Completing the square for a well with exponential walls

(a) A particle on the line has H = −d²/dx² + V with V = e^(−3x) + (1/4)e^(2x) (ħ²/2m = 1). E₀ is its lowest energy. Bound E₀ from below by factorizing H, and from above by a trial state.
(b) As in (a), with V = 4e^(−3x) + (1/4)e^(2x).
(c) As in (a), with V = 9e^(−3x) + (1/4)e^(2x).

Bounds are rounded outwards (lower ones down, upper ones up). Gaps, and the percentages by which bounds miss, come from the rounded numbers as printed.

(a) Put y = e^(−x) > 0, so that y′ = −y and V = y³ + 1/(4y²).

For real W(x), integrating ‖ψ′ + Wψ‖² by parts gives H = A†A + U, with A = d/dx + W and U = V + W′ − W². As A†A ≥ 0, E₀ ≥ inf U, and a number lies under U if the difference can be written with no negative term.

With W = ay, U = y³ − a²y² − ay + 1/(4y²), and inf U is largest near a = −0.716. For W = −y,
  W′ = y and W² = y²
  U = y³ − y² + y + 1/(4y²)
  y²(U − 101/96) = y⁵ − y⁴ + y³ − 101y²/96 + 1/4 = (y − 3/4)²(y³ + y²/2 + 32y/27 + 4/9) + y³/432 ≥ 0
so E₀ ≥ 101/96 > 1.05.

With W = by + a/y, U = y³ − b²y² − by − 2ab + a/y + (1/4 − a²)/y², and inf U is largest near a = 0.500 and b = −1.27. For W = 1/(2y) − 4y/3,
  W′ = 4y/3 + 1/(2y) and W² = 16y²/9 − 4/3 + 1/(4y²)
  U = y³ − 16y²/9 + 4y/3 + 4/3 + 1/(2y)
  y(U − 7/3) = y⁴ − 16y³/9 + 4y²/3 − y + 1/2 = y²(y − 8/9)² + (1/2)(y − 1)² + 7y²/162 ≥ 0
so E₀ ≥ 7/3 > 2.33.

Upper bound. The mean energy of any trial state is at least E₀. Take ψ = φ = y^(5/2) e^(−7y/2), so that ψ′/φ = 7y/2 − 5/2. Averaging over the normalized φ², ⟨yⁿ⁺¹⟩/⟨yⁿ⟩ = (n + 5)/7, so ⟨1/y²⟩ = 49/12, ⟨y⟩ = 5/7, ⟨y²⟩ = 30/49 and ⟨y³⟩ = 30/49. Then
  kinetic = ⟨49y²/4 − 35y/2 + 25/4⟩ = 15/2 − 25/2 + 25/4 = 5/4
  potential = ⟨y³ + 1/(4y²)⟩ = 30/49 + 49/48 = 3841/2352
and E₀ ≤ 5/4 + 3841/2352 = 6781/2352 < 2.89.

So 2.33 ≤ E₀ ≤ 2.89, a gap of 29% of the zero-point energy (1.91). Numerically (uncertified) E₀ ≈ 2.762. On the same scale the lower bounds 1.05 and 2.33 miss it by 90% and 23%, and the upper by 6.7%. In the numerical state, and for the last W, ⟨A†A⟩ makes up 8% of E₀ − 7/3 and ⟨U − 7/3⟩ the other 92%.

(b) Put y = e^(−x) > 0, so that y′ = −y and V = 4y³ + 1/(4y²).

With W = ay, U = 4y³ − a²y² − ay + 1/(4y²), and inf U is largest near a = −0.945. For W = −y,
  W′ = y and W² = y²
  U = 4y³ − y² + y + 1/(4y²)
  y²(U − 5/3) = 4y⁵ − y⁴ + y³ − 5y²/3 + 1/4 = (y − 1/2)²(4y³ + 3y² + 3y + 1/4) + (1/3)(y − 3/4)² ≥ 0
so E₀ ≥ 5/3 > 1.66.

With W = by + a/y, U = 4y³ − b²y² − by − 2ab + a/y + (1/4 − a²)/y², and inf U is largest near a = 0.500 and b = −2.09. For W = 1/(2y) − 2y,
  W′ = 2y + 1/(2y) and W² = 4y² − 2 + 1/(4y²)
  U = 4y³ − 4y² + 2y + 2 + 1/(2y)
  y(U − 17/5) = 4y⁴ − 4y³ + 2y² − 7y/5 + 1/2 = 4y²(y − 1/2)² + (y − 7/10)² + 1/100 ≥ 0
so E₀ ≥ 17/5 = 3.4.

Upper bound. Take ψ = φ = y³ e^(−16y/3), so that ψ′/φ = 16y/3 − 3. Averaging over the normalized φ², ⟨yⁿ⁺¹⟩/⟨yⁿ⟩ = 3(n + 6)/32, so ⟨1/y²⟩ = 256/45, ⟨y⟩ = 9/16, ⟨y²⟩ = 189/512 and ⟨y³⟩ = 567/2048. Then
  kinetic = ⟨256y²/9 − 32y + 9⟩ = 21/2 − 18 + 9 = 3/2
  potential = ⟨4y³ + 1/(4y²)⟩ = 567/512 + 64/45 = 58283/23040
and E₀ ≤ 3/2 + 58283/23040 = 92843/23040 < 4.03.

So 3.40 ≤ E₀ ≤ 4.03, a gap of 26% of the zero-point energy (2.43). Numerically (uncertified) E₀ ≈ 3.915. On the same scale the lower bounds 1.66 and 3.40 miss it by 93% and 21%, and the upper by 4.7%. In the numerical state, and for the last W, ⟨A†A⟩ makes up 12% of E₀ − 17/5 and ⟨U − 17/5⟩ the other 88%.

(c) Put y = e^(−x) > 0, so that y′ = −y and V = 9y³ + 1/(4y²).

With W = ay, U = 9y³ − a²y² − ay + 1/(4y²), and inf U is largest near a = −1.11. For W = −2y,
  W′ = 2y and W² = 4y²
  U = 9y³ − 4y² + 2y + 1/(4y²)
  y²(U − 7/4) = 9y⁵ − 4y⁴ + 2y³ − 7y²/4 + 1/4 = (y − 1/2)²(9y³ + 5y² + 4y + 1) + 3y³/4 ≥ 0
so E₀ ≥ 7/4 = 1.75.

With W = by + a/y, U = 9y³ − b²y² − by − 2ab + a/y + (1/4 − a²)/y², and inf U is largest near a = 0.500 and b = −2.82. For W = 1/(2y) − 3y,
  W′ = 3y + 1/(2y) and W² = 9y² − 3 + 1/(4y²)
  U = 9y³ − 9y² + 3y + 3 + 1/(2y)
  y(U − 173/40) = 9y⁴ − 9y³ + 3y² − 53y/40 + 1/2 = 9(y² − y/2 − 1/24)² + (3/2)(y − 17/30)² + 13/4800 ≥ 0
so E₀ ≥ 173/40 = 4.325.

With W = ky + b + a/y, U = 9y³ − k²y² − (2bk + k)y − 2ak − b² + (a − 2ab)/y + (1/4 − a²)/y², and inf U is largest near a = 0.462, b = 0.605 and k = −3.93. For W = −79y/20 + 31/50 + 23/(50y),
  W′ = 79y/20 + 23/(50y) and W² = 6241y²/400 − 2449y/500 − 2031/625 + 713/(1250y) + 529/(2500y²)
  U = 9y³ − 6241y²/400 + 1106y/125 + 2031/625 − 69/(625y) + 24/(625y²)
  y²(U − 479/100) = 9y⁵ − 6241y⁴/400 + 1106y³/125 − 3851y²/2500 − 69y/625 + 24/625 = (y − 2/3)²[9y(y − 1/4)² + (57121/64000)(y − 208/717)² + 319y²/64000] + (254/5625)(y − 1/3)² ≥ 0
so E₀ ≥ 479/100 = 4.79.

Upper bound. Take ψ = φ = y^(7/2) e^(−15y/2), so that ψ′/φ = 15y/2 − 7/2. Averaging over the normalized φ², ⟨yⁿ⁺¹⟩/⟨yⁿ⟩ = (n + 7)/15, so ⟨1/y²⟩ = 15/2, ⟨y⟩ = 7/15, ⟨y²⟩ = 56/225 and ⟨y³⟩ = 56/375. Then
  kinetic = ⟨225y²/4 − 105y/2 + 49/4⟩ = 14 − 49/2 + 49/4 = 7/4
  potential = ⟨9y³ + 1/(4y²)⟩ = 168/125 + 15/8 = 3219/1000
and E₀ ≤ 7/4 + 3219/1000 = 4969/1000 = 4.969.

So 4.790 ≤ E₀ ≤ 4.969, a gap of 6.4% of the zero-point energy (2.81). Numerically (uncertified) E₀ ≈ 4.8607. On the same scale the lower bounds 1.750, 4.325 and 4.790 miss it by 111%, 19% and 2.5%, and the upper by 3.9%. In the numerical state, and for the last W, ⟨A†A⟩ makes up 5% of E₀ − 479/100 and ⟨U − 479/100⟩ the other 95%.